Moments of a positive wave function for a linear rotor in an axial field

(a) A linear rotor has H = L² + V with V = −6 cos θ, in units of its rotational constant. E₀ is its lowest energy with L_z = 1. Enclose E₀ by the method of Handy and Bessis, with no trial state.
(b) As in (a), with V = −6 cos θ − 9 cos²θ.

Bounds are rounded outwards (lower ones down, upper ones up). Gaps and percentages come from the rounded numbers as printed.

(a) Writing ψ = f(θ) sin θ e^(iϕ) turns H into −∇² + V on f, where ∇²f = f″ + 3f′ cot θ, with weight sin³θ, and V gains the constant 2. With c = cos θ ∈ [−1, 1] and the constant 2 included, V = 2 − 6c.

The lowest eigenfunction f is positive, so μₙ = (cⁿ, f) are moments of a positive measure; set μ₀ = 1. Moving H onto the test function gives Eμₙ = (Hcⁿ, f), which fixes each next moment.

Eμ₀ = 2μ₀ − 6μ₁ gives μ₁ = (2 − E)/6. As 1 − c ≥ 0, μ₀ − μ₁ ≥ 0, that is E ≥ −4. As c + 1 ≥ 0, μ₀ + μ₁ ≥ 0, that is E ≤ 8.

Eμ₁ = 6μ₁ − 6μ₂ gives μ₂ = (E² − 8E + 12)/36. As (c + 1)(1 − c) ≥ 0, μ₀ − μ₂ ≥ 0, that is −E² + 8E + 24 ≥ 0. Its real zeros are near −2.325 and 10.3. It is negative on [−4, −2.4], so E₀ > −2.4. By Cauchy–Schwarz, μ₀μ₂ − μ₁² ≥ 0, that is E ≤ 2.

Eμ₂ = −2μ₀ + 12μ₂ − 6μ₃ gives μ₃ = (−E³ + 20E² − 108E + 72)/216. By Cauchy–Schwarz with weight 1 − c, (μ₀ − μ₁)(μ₂ − μ₃) − (μ₁ − μ₂)² ≥ 0, that is 40E − E³ ≥ 0. Its real zeros are near −6.32, 0 and 6.32. It is negative on [−2.4, −0.01], so E₀ > −0.01. By Cauchy–Schwarz with weight 1 + c, (μ₀ + μ₁)(μ₂ + μ₃) − (μ₁ + μ₂)² ≥ 0, that is −E³ + 20E² − 120E + 96 ≥ 0. Its real zero is near 0.9405. It is negative on [0.95, 2], so E₀ < 0.95.

Eμ₃ = −6μ₁ + 20μ₃ − 6μ₄ gives μ₄ = (E⁴ − 40E³ + 508E² − 2016E + 1008)/1296. By Cauchy–Schwarz with weight 1 − c², (μ₀ − μ₂)(μ₂ − μ₄) − (μ₁ − μ₃)² ≥ 0, that is −E⁵ + 28E⁴ − 208E³ − 264E² + 4608E − 1728 ≥ 0. Its real zeros are near −4.22, 0.3860 and 6.00. It is negative on [−0.01, 0.38], so E₀ > 0.38. By Cauchy–Schwarz with weight c², μ₂μ₄ − μ₃² ≥ 0, that is −E⁵ + 28E⁴ − 262E³ + 1086E² − 2088E + 864 ≥ 0. Its real zeros are near 0.55273, 6.98 and 14.3. It is negative on [0.553, 0.95], so E₀ < 0.553.

Eμ₄ = −12μ₂ + 30μ₄ − 6μ₅ gives μ₅ = (−E⁵ + 70E⁴ − 1708E³ + 16824E² − 58032E + 25056)/7776.

Eμ₅ = −20μ₃ + 42μ₅ − 6μ₆ gives μ₆ = (E⁶ − 112E⁵ + 4648E⁴ − 87840E³ + 750240E² − 2384640E + 1000512)/46656. As (c + 1)³(1 − c)³ ≥ 0, μ₀ − 3μ₂ + 3μ₄ − μ₆ ≥ 0, that is −E⁶ + 112E⁵ − 4540E⁴ + 83520E³ − 699264E² + 2198016E − 891648 ≥ 0. Its real zeros are near 0.47289, 6.26, 12.6, 18.8, 27.4 and 46.5. It is negative on [0.38, 0.472], so E₀ > 0.472. As (c + 1)⁴(1 − c)² ≥ 0, μ₀ + 2μ₁ − μ₂ − 4μ₃ − μ₄ + 2μ₅ + μ₆ ≥ 0, that is E⁶ − 124E⁵ + 5452E⁴ − 106032E³ + 915264E² − 2920320E + 1264896 ≥ 0. Its real zeros are near 0.50995, 6.11, 12.0, 19.7, 32.1 and 53.6. It is negative on [0.51, 0.553], so E₀ < 0.51.

So 0.472 ≤ E₀ ≤ 0.510, a gap of 0.59% of the height above the bottom of the well (6.49). Numerically (uncertified) E₀ ≈ 0.4895. On the same scale the lower bounds −4.000, −2.400, −0.010, 0.380 and 0.472 miss it by 69%, 45%, 7.7%, 1.7% and 0.27%, and the upper bounds 8.000, 2.000, 0.950, 0.553 and 0.510 by 116%, 23%, 7.1%, 0.98% and 0.32%.

(b) With c = cos θ ∈ [−1, 1] and the constant 2 included, V = −9c² − 6c + 2.

The lowest eigenfunction f is positive, so μₙ = (cⁿ e^(3c), f) are moments of a positive measure; set μ₀ = 1. Moving H onto the test function gives Eμₙ = (H(cⁿ e^(3c)), f), which fixes each next moment.

Eμ₀ = 6μ₁ − 7μ₀ gives μ₁ = (E + 7)/6. As c + 1 ≥ 0, μ₀ + μ₁ ≥ 0, that is E ≥ −13. As 1 − c ≥ 0, μ₀ − μ₁ ≥ 0, that is E ≤ −1.

Eμ₁ = −6μ₀ − 3μ₁ + 12μ₂ gives μ₂ = (E² + 10E + 57)/72. By Cauchy–Schwarz, μ₀μ₂ − μ₁² ≥ 0, that is −E² − 18E − 41 ≥ 0. Its real zeros are near −15.3 and −2.6754. It is negative on [−2.67, −1], so E₀ < −2.67.

Eμ₂ = −2μ₀ − 12μ₁ + 3μ₂ + 18μ₃ gives μ₃ = (E³ + 7E² + 171E + 981)/1296. By Cauchy–Schwarz with weight 1 + c, (μ₀ + μ₁)(μ₂ + μ₃) − (μ₁ + μ₂)² ≥ 0, that is −E⁴ − 56E³ − 946E² − 5472E − 7461 ≥ 0. Its real zeros are near −30.8, −14.9, −8.365 and −1.94. It is negative on [−13, −8.4], so E₀ > −8.4. By Cauchy–Schwarz with weight 1 − c, (μ₀ − μ₁)(μ₂ − μ₃) − (μ₁ − μ₂)² ≥ 0, that is −E⁴ − 8E³ + 110E² − 432E − 2277 ≥ 0. Its real zeros are near −16.0 and −2.8784. It is negative on [−2.87, −2.67], so E₀ < −2.87.

Eμ₃ = −6μ₁ − 18μ₂ + 11μ₃ + 24μ₄ gives μ₄ = (E⁴ − 4E³ + 418E² + 3636E + 16749)/31104. By Cauchy–Schwarz with weight 1 − c², (μ₀ − μ₂)(μ₂ − μ₄) − (μ₁ − μ₃)² ≥ 0, that is −E⁶ − 38E⁵ − 43E⁴ + 4476E³ − 21879E² − 396630E − 773469 ≥ 0. Its real zeros are near −32.0, −14.6, −6.227 and −2.44. It is negative on [−8.4, −6.3], so E₀ > −6.3. By Cauchy–Schwarz with weight c², μ₂μ₄ − μ₃² ≥ 0, that is −E⁶ − 38E⁵ − 259E⁴ + 5340E³ + 58905E² − 217782E − 985365 ≥ 0. Its real zeros are near −20.4, −2.89942, 5.44 and 10.5. It is negative on [−2.899, −2.87], so E₀ < −2.899.

Eμ₄ = −12μ₂ − 24μ₃ + 21μ₄ + 30μ₅ gives μ₅ = (E⁵ − 25E⁴ + 1078E³ + 4074E² + 90729E + 508815)/933120. As (1 − c)⁵ ≥ 0, μ₀ − 5μ₁ + 10μ₂ − 10μ₃ + 5μ₄ − μ₅ ≥ 0, that is −E⁵ + 175E⁴ − 8878E³ + 137826E² − 258129E − 2182545 ≥ 0. Its real zeros are near −2.93501, 6.79, 22.2, 49.7 and 99.3. It is negative on [−2.935, −2.899], so E₀ < −2.935.

So −6.300 ≤ E₀ ≤ −2.935, a gap of 28% of the height above the bottom of the well (12.0). Numerically (uncertified) E₀ ≈ −2.9930. On the same scale the lower bounds −13.000, −8.400 and −6.300 miss it by 83%, 45% and 28%, and the upper bounds −1.000, −2.670, −2.870, −2.899 and −2.935 by 17%, 2.7%, 1.0%, 0.78% and 0.48%.